A bulk exciton with Rashba coupling in both bands

In effective atomic units, H = ½p² + 0.75(σ_xp_y − σ_yp_x) + 0.4(τ_xp_y − τ_yp_x) − 1/r describes the relative motion at zero total momentum, with Pauli matrices σ and τ for the two carriers and no exchange. Enclose E, the lowest level with J_z = L_z + (σ_z + τ_z)/2 = 0, even parity under x → −x combined with σ_xτ_x and even parity in z, in the 3D continuum.

Bounds are rounded outwards (lower ones down, upper ones up). Gaps and percentages come from the printed numbers.

The mirror parity makes the two helicities equal, so the couplings add. Without the attraction, H₀ has in this sector the lowest band ½p² − √((1.15p_y)² + (1.15p_x)²). Its minimum is at |p| = 1.15, where the energy is E₀ = −1.15²/2 = −0.66125. Below, a label (m, spin) stands for its normalized projection on the mirror sector, so that m = 0 with ↑↓ has the spinor (|↑↓⟩ + |↓↑⟩)/√2.

Absorbing the coupling into a matrix gauge field costs at most (1.3225 + 1.3225)/2, so the diamagnetic inequality gives E ≥ −0.5 − 1.3225 = −1.8225. Giving 0.23p² to the attraction puts its lowest level in this sector, n = 1, at −0.5/0.46. Then the band of H₀ − 0.23p² starts at −1.15²/1.08 = −529/432. Together, E ≥ −2.3115. From above, the trial function e^(−λr) with nℓ, m, spin = 1s, 0, ↑↓ has ⟨H⟩ = 0.5λ² − λ, and λ = 1 gives E ≤ −0.5.

To prove E ≥ ε, show that H − ε has no negative eigenvalue. For a share t of the kinetic energy, write H − ε = [t(p² + λ²)/2 − 1/r] + W. The bracket is diagonal in the Sturmians, which are Coulomb functions with the common exponent λ and ⟨1/r⟩ = 1. Its entries are tλn − 1, with n = radial nodes + ℓ + 1, so only the first few are negative. If W ≥ 0, then W ≥ WP(PWP)⁻¹PW for any projector P (Aronszajn), and with P on a few Sturmians that leaves a finite matrix. For one function φ, with w = ⟨s, Wφ⟩ on each Sturmian s, the determinant changes sign, so that one negative eigenvalue is lifted, if ⟨φ, Wφ⟩ + Σw²/(tλn − 1) < 0. Sturmians left out of a table have w = 0.

Take t = 0.39, λ = 1.8 and ε = −1.72. Then the band of H₀ − 0.195p² starts at −1.15²/1.22 = −529/488. That is at least ε + tλ²/2 = −1.0882, so W ≥ 0. For the single Sturmian φ with nℓ, m, spin = 1s, 0, ↑↓,
  Wφ = [1.098/r + 0.1 + 0.75(σ_xp_y − σ_yp_x) + 0.4(τ_xp_y − τ_yp_x)]φ.
The table has each operator's element between s and φ at λ = 1. By scaling, w is their sum with the weights 0.1/1.8 ≈ 0.055556, 0.75 and 0.4, plus 1.098 for s = φ.
s (nℓ, m, spin) | overlap | σ_xp_y − σ_yp_x | τ_xp_y − τ_yp_x | w | tλn − 1 | w²/(tλn − 1)
1s, 0, ↑↓ | 1 | 0 | 0 | 1.1536 | −0.298 | −4.4657
2s, 0, ↑↓ | −√2/2 | 0 | 0 | −0.039284 | 0.404 | 0.00382
2p, 1, ↓↓ | 0 | −1 | −1 | −1.1500 | 0.404 | 3.2735
The last column and ⟨φ, Wφ⟩ = 1.1536 add up to −0.035 < 0. That lifts the bracket's only negative entry, so E ≥ −1.72.

A mixture φ = Σ c·s does better, at t = 0.32, λ = 1.8 and ε = −1.539. Then the band of H₀ − 0.16p² starts at −1.15²/1.36 = −529/544. That covers ε + tλ²/2 = −1.0206. With ⟨X⟩ for ⟨s, Xφ⟩ at λ = 1.8,
  w = ⟨s, Wφ⟩ = 1.224·n·c − 0.081⟨1⟩ + 0.75⟨σ_xp_y − σ_yp_x⟩ + 0.4⟨τ_xp_y − τ_yp_x⟩.
s (nℓ, m, spin) | c | ⟨1⟩ | ⟨σ_xp_y − σ_yp_x⟩ | ⟨τ_xp_y − τ_yp_x⟩ | w | tλn − 1 | w²/(tλn − 1)
1s, 0, ↑↓ | 5 | 2.778 | −2.000 | −2.000 | 3.595 | −0.424 | −30.48
2s, 0, ↑↓ | 0 | −1.964 | 0 | 0 | 0.1591 | 0.152 | 0.1665
2p, 1, ↓↓ | 2 | 2.222 | −5.000 | −5.000 | −1.034 | 0.152 | 7.034
3s, 0, ↑↓ | 0 | 0 | 1.155 | 1.155 | 1.328 | 0.728 | 2.423
3p, 1, ↓↓ | 0 | −1.1111 | 0 | 0 | 0.09000 | 0.728 | 0.011
3d, 0, ↑↓ | 0 | 0 | −1.633 | −1.633 | −1.878 | 0.728 | 4.845
Here Σ cw = 15.91 and the last column sums to −16.00. Their total is negative, so E ≥ −1.539.

Now P takes all Sturmians with n ≤ N. The upper bound is Rayleigh–Ritz's in the same shells, with its own λ, and both are checked in interval arithmetic.
N | functions | λ | t | lower | upper | gap/binding | seconds, given λ
1 | 1 | 1.9 | 0.37 | −1.72 | −0.50 | 1.6 | 0.008
2 | 3 | 1.7 | 0.35 | −1.53 | −1.28 | 0.33 | 0.008
3 | 6 | 1.7 | 0.32 | −1.447 | −1.382 | 0.085 | 0.008
5 | 15 | 1.7 | 0.315 | −1.4229 | −1.4199 | 0.0039 | 0.01
7 | 28 | 1.7 | 0.315 | −1.421845 | −1.421732 | 1.5e-4 | 0.01
10 | 55 | 1.7 | 0.315 | −1.42180712 | −1.42180642 | 9.2e-7 | 0.02
The binding energy obeys 0.76055642 ≤ E₀ − E ≤ 0.76055712, and relative gaps use its lower end. The earlier lower bounds fall short of the best upper one by 53% (diamagnetic inequality), 117% (shared kinetic energy), 39% (one-function projection) and 15% (mixture).

Perturbation theory from −1/2 adds −1.3225 (ℓ = 1) at second order. Its total, −1.823, is below the best lower bound by 53% of the binding energy.

Keeping only the lowest angular momenta, at N = 7 and the same λ, with t searched afresh:
max ℓ | its weight in ψ at N = 10 (uncertified) | lower | upper
0 | 0.5461 | −1.72 | −0.49
1 | 0.3788 | −1.503 | −1.324
2 | 0.0567 | −1.441 | −1.397
3 | 0.0152 | −1.4254 | −1.4176
4 | 0.0025 | −1.42248 | −1.42085

The best Ritz function's moments (uncertified), with the first trial's in brackets, are ⟨1/r⟩ ≈ 1.24 (1.00), ⟨r⟩ ≈ 1.16 (1.50), ⟨σ_xp_y − σ_yp_x⟩ ≈ −1.39 (0), ⟨τ_xp_y − τ_yp_x⟩ ≈ −1.39 (0) and ⟨σ·τ⟩ ≈ 1.00 (1.00).

Other levels, bounded the same way:
sector | level | lower | upper | level − E ≥ | ≤
J_z = 0, odd mirror parity, even in z | 1 | −0.61163 | −0.61162 | 0.81017 | 0.81019
J_z = 1, even in z | 1 | −1.26349 | −1.26348 | 0.15831 | 0.15833
J_z = 2, even in z | 1 | −0.98639 | −0.98638 | 0.43541 | 0.43543

Varying a factor on the coupling:
factor | E₀ | binding at least | at most
0.3 | −0.05951 | 0.54917 | 0.54918
0.7 | −0.3240 | 0.67218 | 0.67219
1 | −0.66125 | 0.76055 | 0.76056
1.4 | −1.296 | 0.86329 | 0.86330